A Delsarte–Yudin test of the tensor product of simplices with 4 and 4 vertices as a ground state of 1/(r² + 1)² on S⁸

N = 16 classical particles lie on the unit sphere in ℝ⁹, and r is the chord between two. The energy E sums 1/(r² + 1)² over all 120 pairs, and E₀ is its minimum. The candidate is the tensor products of unit vectors to the vertices of regular simplices of 4 and 4 points.

Bounds are rounded outwards (lower ones down, upper ones up). Unlike other decimals, differences from a bound (also as percentages) use its printed value.

Inner products multiply. Changing a factor contributes −1/3 and −1/3 respectively, in 3 and 3 ways.

With t = x·y = 1 − r²/2, a pair has f(t) = 1/(3 − 2t)². The zonal polynomials of S⁸ are P₁ = t, P₂ = (9t² − 1)/8, P₃ = (11t³ − 3t)/8, … Decimals are calculated from unrounded values, and then rounded.
t | partners n | f | P₂ | P₃
−1/3 | 6 | 9/121 | 0 | 2/27
1/9 | 9 | 81/625 | −1/9 | −29/729
So E/N = ½ Σ n f = 121959/151250. The candidate's structure factors S_k = 1 + Σ n P_k are S₁ = 0, S₂ = 0, S₃ = 88/81, so it's a 2-design. Any configuration's S_k are sums of squares, and for h = Σ c_k P_k,
2E/N = 16c₀ − h(1) + Σ n (f − h) + Σ_(k≥1) c_k S_k.
A bound needs h ≤ f and c₁, c₂, … ≥ 0.

Interpolating f at its own −1/3, −1/3, 1/9, 1/9 gives Newton coefficients 9/121, 108/1331, 80676/831875, 0.097589, and h = 0.1278 + 0.17603 P₁ + 0.1344 P₂ + 0.070973 P₃. It proves E₀/N ≥ 0.7677, and misses the candidate by (c₃S₃)/2 ≈ 0.0386.

In an ideal 2-design, the 15 partners would have Σt = −1, Σt² = 7/9. Radau quadrature puts them at −1 and the root of 63t + 1, with weights 0.77, 14.23. The divided differences of f at −1, −1/63, −1/63 are
order 0: 1/25, 3969/36481, 3969/36481
order 1: 63756/912025, 0.14354
order 2: 0.074825
Newton's products expand as
t + 1 = 1 + P₁
(t + 1)(t + 1/63) = 8/63 + (64/63) P₁ + (8/9) P₂
So h = 0.11941 + 0.14592 P₁ + 0.066511 P₂. The slack f − h = (15876/174196775)(t + 1)(t + 1/63)²(1709 − 821t)/(3/2 − t)² is nonnegative on [−1, 1). Hence E₀/N ≥ (16c₀ − h(1))/2 ≈ (16 × 0.11941 − 0.33184)/2, and
0.7893 ≤ E₀/N ≤ 0.8064.

These bounds differ by 0.0171, which is 9.3% of the 0.184 saved over random positions. Of the slack, 63.7% comes from t = −1/3 and 36.3% from t = 1/9. The candidate is not a ground state: numerical descent reaches a verified E/N ≤ 0.7929, which is below the candidate's E/N by 0.0134, or 78% of the gap. So 0.7893 ≤ E₀/N ≤ 0.7929.

Lower degrees give 0.763 (degree 1, contacts at −0.067).